Extended Bose–Hubbard model on the chain with third neighbours at filling 1

Each site of the infinite chain with third neighbours (short bonds join i to i + 1, and long bonds i to i + 3) holds any number of bosons, n = b†b. A site has 2 short bonds and 2 long bonds.
H = −Σ_short K_ij − ½ Σ_long K_ij + (1/3) Σ_short n_i n_j + (1/6) Σ_long n_i n_j + Σ u_i, with K_ij = b_i†b_j + h.c. and u = n(n − 1).
Bound e, the lowest energy per site at mean density ⟨n⟩ = 1.

Bounds and percentage ranges are rounded outwards (lower ends down, upper ends up). Gaps and other percentages come from the printed numbers.

Anderson's bound writes H as a sum of overlapping cluster Hamiltonians h, each at least its lowest level. A chemical potential handles the density: replacing u by v = u + 0.1n shifts e by 0.1. Each h conserves N = Σ n, so small N can be diagonalized (levels at or near the minimum are rounded down, to certified floors). For the tail of large N, h is bounded by a sum of one-site floors, since ±K_ij ≤ n_i + n_j, and n_i n_j ≥ 0.
A short bond has h = −K₁₂ + (1/3)n₁n₂ + (1/3)(v₁ + v₂). On |1, 1⟩, |2, 0⟩ (symmetrized) it is [0.4, −2; −2, 11/15]. For N = 0…6 the lowest levels are 0, −0.967, −1.4403, −1.419, −0.902, 0.111, 1.621. For whole n the floor is (1/3)n² − 1.3n ≥ n − 3.9 on each end, so h ≥ N − 7.8, which is at least −0.8 from N = 7 on.
A long bond has 1/2 times the h of a short bond.
So e ≥ −0.1 − 1.4403 − 0.7202 ≥ −2.261.

For the star of bonds around a site, let h be 0.64u + 0.14n at the centre, plus the mean of 0.26u + 0.31n − K + (1/3)n n_centre over its 2 short neighbours, plus the mean of 0.1u + 0.2n − 0.5K + (1/6)n n_centre over its 2 long neighbours. For N = 0…8 the lowest levels are 0, −0.649, −0.991, −1.173, −1.25, −1.2525, −1.192, −1.076, −0.91, and none is below −0.695 from there to N = 18. For whole n the floor is 0.64n² − 2n ≥ 0.3n − 2.04 on the centre, 0.13n² − 0.475n ≥ 0.3n − 1.155 on each of 2 tips and 0.05n² − 0.2n ≥ 0.3n − 1.25 on each of 2 tips, so h ≥ 0.3N − 6.85, which is at least −1.15 from N = 19 on. The stars add up to H with u replaced by u + 0.65n, so e ≥ −0.65 − 1.2525 ≥ −1.903.

Trial states bound e from above. The best Gutzwiller product of one-site states that was found has probabilities P(0), P(1), … ≈ 0.289, 0.466, 0.205, 0.037, 0.003, <0.001, … with |⟨b⟩| = 0.98. From its unrounded amplitudes, on-site energy 0.674, neighbours' interaction 0.5 and hopping −2.869 give e ≤ −1.695. Products of clusters of 2 sites, holding 1/2 of the short bonds, give −1.720. Matrix-product states of bond dimension 2, 4, 8 and 12 give −1.772, −1.788, −1.792 and −1.792.

In the table, a cluster's bonds first have equal weights within a class, each with its share of its ends. Then each u, n, K_ij and n_i n_j gets its own weight. The chemical potential is optimized for every entry. Sectors up to the listed N are certified one by one, on symmetric states, which hold the lowest level by Perron–Frobenius. Gaps from the reweighted bounds to −1.792 are relative to T = 2.87, the size of the hopping energy in the matrix-product state.
clusters | sites | N ≤ | states in the largest sector | e ≥ (equal) | e ≥ (reweighted) | gap | seconds
bonds | 2, 2 | 24 | 13 | −2.261 | −2.261 | 16% | 0.1
4-rings | 4, 4 | 14 | 344 | −1.973 | −1.972 | 6.3% | 0.4
4 consecutive sites | 4 | 14 | 344 | −1.974 | −1.972 | 6.3% | 0.3
stars | 5 | 18 | 2200 | −1.909 | −1.903 | 3.9% | 0.6
5 consecutive sites | 5 | 18 | 3685 | −1.914 | −1.913 | 4.2% | 1
6 consecutive sites | 6 | 26 | 85008 | −1.885 | −1.879 | 3.0% | 52

Once averaged over the lattice's symmetries, a state has the same ⟨n⟩, ⟨u⟩ and ⟨K⟩ throughout each class, and reweighting exploits that. The optimum of the equally weighted 6 consecutive sites has these uncertified averages:
part | averages | its best share of the class's u or K
α: 2 sites of degree 2 | ⟨n⟩ = 1.00, ⟨u⟩ = 0.577 | 0.05
β: 2 sites of degree 3 | ⟨n⟩ = 1.00, ⟨u⟩ = 0.612 | 0.47
γ: 2 sites of degree 3 | ⟨n⟩ = 1.00, ⟨u⟩ = 0.610 | 0.48
2 short bonds α–β | ⟨K⟩ = 1.95 | 0.05
2 long bonds α–γ | ⟨K⟩ = 1.94 | 0.32
2 short bonds β–γ | ⟨K⟩ = 1.94 | 0.65
1 long bond β–β | ⟨K⟩ = 1.92 | 0.68
1 short bond γ–γ | ⟨K⟩ = 1.94 | 0.30
After reweighting, ⟨u⟩ = 0.602 to 0.606 on sites, ⟨K⟩ = 1.94 on short bonds and ⟨K⟩ = 1.94 on long bonds. Leaving the weights of n, of u or of the bonds unoptimized gives −1.879, −1.882 or −1.884. With all weights free, also making equivalent sites agree on every P(n) up to n = 4 adds nothing visible. Thus −1.879 ≤ e ≤ −1.792, and the Gutzwiller bound is too high by 3.3% to 6.5% of T.

With the hopping scaled by s, using reweighted stars:
s | e ≥ | Gutzwiller e ≤ | its largest |⟨b⟩|
1/4 | 0.188 | 0.311 | 0.83
1/2 | −0.468 | −0.301 | 0.94
3/4 | −1.177 | −0.985 | 0.97
5/4 | −2.637 | −2.418 | 0.98
3/2 | −3.375 | −3.147 | 0.99
2 | −4.859 | −4.619 | 0.99
As e is concave in s, the true hopping energy at s = 1 is at least (−4.859 + 1.792)/1 = −3.067 and at most (−1.792 + 0.468)/0.5 = −2.648.